Closed walks for free fermions on a tree of ten sites

Each site has one fermion mode, and the number of particles is free. Enclose the lowest eigenvalue E₀ of
  (a) H = (−2c₁†c₂ + c₂†c₃ − 2c₃†c₄ − 2c₃†c₅ + c₅†c₆ − 2c₅†c₇ − 2c₇†c₈ + c₇†c₉ − 2c₉†c₁₀ + h.c.) + c₁†c₁ + c₂†c₂ + c₃†c₃ − c₄†c₄ − c₅†c₅ − c₆†c₆ + c₇†c₇ − c₈†c₈ + c₉†c₉ + c₁₀†c₁₀
  (b) H = (−c₁†c₂ + c₂†c₃ − c₃†c₄ + c₃†c₅ + c₅†c₆ + c₅†c₇ − c₇†c₈ + c₇†c₉ − c₉†c₁₀ + h.c.)

Bounds, including intermediate ones, are rounded outwards (lower ones down, upper ones up). Percentages come from the rounded numbers as printed.

(a) Let T be the one-particle matrix. Filling its negative levels gives E₀ = (tr T − S)/2, with S = tr |T|. S is bounded through the traces of powers of T, which are sums over closed walks. Here tr T = 2. Applied to each site's unit vector, T, T² and T³ give
  site 1 (and 10, in another order): (1, −2, 0, 0, 0, 0, 0, 0, 0, 0), (5, −4, −2, 0, 0, 0, 0, 0, 0, 0), (13, −16, −6, 4, 4, 0, 0, 0, 0, 0)
  site 2 (and 9): (−2, 1, 1, 0, 0, 0, 0, 0, 0, 0), (−4, 6, 2, −2, −2, 0, 0, 0, 0, 0), (−16, 16, 16, −2, −2, −2, 4, 0, 0, 0)
  site 3 (and 7): (0, 1, 1, −2, −2, 0, 0, 0, 0, 0), (−2, 2, 10, 0, 0, −2, 4, 0, 0, 0), (−6, 16, 12, −20, −30, 2, 4, −8, 4, 0)
  site 4 (and 8): (0, 0, −2, −1, 0, 0, 0, 0, 0, 0), (0, −2, 0, 5, 4, 0, 0, 0, 0, 0), (4, −2, −20, −5, −4, 4, −8, 0, 0, 0)
  site 5: (0, 0, −2, 0, −1, 1, −2, 0, 0, 0), (0, −2, 0, 4, 10, −2, 0, 4, −2, 0), (4, −2, −30, −4, −12, 12, −30, −4, −2, 4)
  site 6: (0, 0, 0, 0, 1, −1, 0, 0, 0, 0), (0, 0, −2, 0, −2, 2, −2, 0, 0, 0), (0, −2, 2, 4, 12, −4, 2, 4, −2, 0)
Their squared norms add up to tr T² = 2·5 + 2·6 + 2·10 + 2·5 + 10 + 2 = 64, tr T⁴ = 2·45 + 2·64 + 2·128 + 2·45 + 144 + 16 = 724 and tr T⁶ = 2·493 + 2·796 + 2·1836 + 2·541 + 2160 + 208 = 9700. By Hölder's inequality, √((tr T²)³/tr T⁴) ≤ S ≤ √(n tr T²) for n sites. That is √(64³/724) ≤ S ≤ √(10·64), or 19.0283 ≤ S ≤ 25.2983.

By the rows' sums of absolute values, every level has a size x between 0 and 6. Sum over the levels a polynomial that is nonnegative there, and whose only odd power is x:
  (2x − 5)²(6 − x)(x + 11) = −4x⁴ + 339x² − 1445x + 1650, so S ≤ (−4·724 + 339·64 + 1650·10)/1445 = 7060/289 ≤ 24.4291
  (x² − 5x + 5)²(x² + 10x + 30) = x⁶ − 35x⁴ + 575x² − 1250x + 750, so S ≤ (9700 − 35·724 + 575·64 + 750·10)/1250 = 22.928
  x(x − 3)²(6 − x)(2x² + 24x + 81) = −2x⁶ + 117x⁴ − 2349x² + 4374x, so S ≥ (2·9700 − 117·724 + 2349·64)/4374 ≥ 19.4394
Finally, E₀ = (2 − S)/2.

Hence −10.464 ≤ E₀ ≤ −8.7197, a gap of 18% of the upper bound's depth below the spectrum's mean (at 1). Numerically (uncertified) E₀ ≈ −10.1279, so the upper bound has 81% of the slack.

(b) Here tr T = 0. Applied to each site's unit vector, T, T² and T³ give
  site 1 (and 10): (0, −1, 0, 0, 0, 0, 0, 0, 0, 0), (1, 0, −1, 0, 0, 0, 0, 0, 0, 0), (0, −2, 0, 1, −1, 0, 0, 0, 0, 0)
  site 2 (and 9): (−1, 0, 1, 0, 0, 0, 0, 0, 0, 0), (0, 2, 0, −1, 1, 0, 0, 0, 0, 0), (−2, 0, 4, 0, 0, 1, 1, 0, 0, 0)
  site 3 (and 7): (0, 1, 0, −1, 1, 0, 0, 0, 0, 0), (−1, 0, 3, 0, 0, 1, 1, 0, 0, 0), (0, 4, 0, −3, 5, 0, 0, −1, 1, 0)
  site 4 (and 8): (0, 0, −1, 0, 0, 0, 0, 0, 0, 0), (0, −1, 0, 1, −1, 0, 0, 0, 0, 0), (1, 0, −3, 0, 0, −1, −1, 0, 0, 0)
  site 5: (0, 0, 1, 0, 0, 1, 1, 0, 0, 0), (0, 1, 0, −1, 3, 0, 0, −1, 1, 0), (−1, 0, 5, 0, 0, 3, 5, 0, 0, −1)
  site 6: (0, 0, 0, 0, 1, 0, 0, 0, 0, 0), (0, 0, 1, 0, 0, 1, 1, 0, 0, 0), (0, 1, 0, −1, 3, 0, 0, −1, 1, 0)
So tr T² = 2 + 2·2 + 2·3 + 2 + 3 + 1 = 18, tr T⁴ = 2·2 + 2·6 + 2·12 + 2·3 + 13 + 3 = 62 and tr T⁶ = 2·6 + 2·22 + 2·52 + 2·12 + 61 + 13 = 258. By Hölder's inequality, √(18³/62) ≤ S ≤ √(10·18), or 9.6986 ≤ S ≤ 13.4165.

Now x ≤ 3:
  (x − 1)²(3 − x)(x + 5) = −x⁴ + 18x² − 32x + 15, so S ≤ (−62 + 18·18 + 15·10)/32 = 103/8 = 12.875
  (x² − 3x + 2)²(x² + 6x + 11) = x⁶ − 12x⁴ + 75x² − 108x + 44, so S ≤ (258 − 12·62 + 75·18 + 44·10)/108 = 326/27 ≤ 12.0741
  x(x − 2)²(3 − x)(7x² + 49x + 100) = −7x⁶ + 131x⁴ − 1012x² + 1200x, so S ≥ (7·258 − 131·62 + 1012·18)/1200 = 119/12 ≥ 9.9166
Finally, E₀ = −S/2.

Hence −6.0371 ≤ E₀ ≤ −4.9583, a gap of 22% of the upper bound's depth below the spectrum's mean (at 0). Numerically E₀ ≈ −5.8818, so the upper bound has 86% of the slack.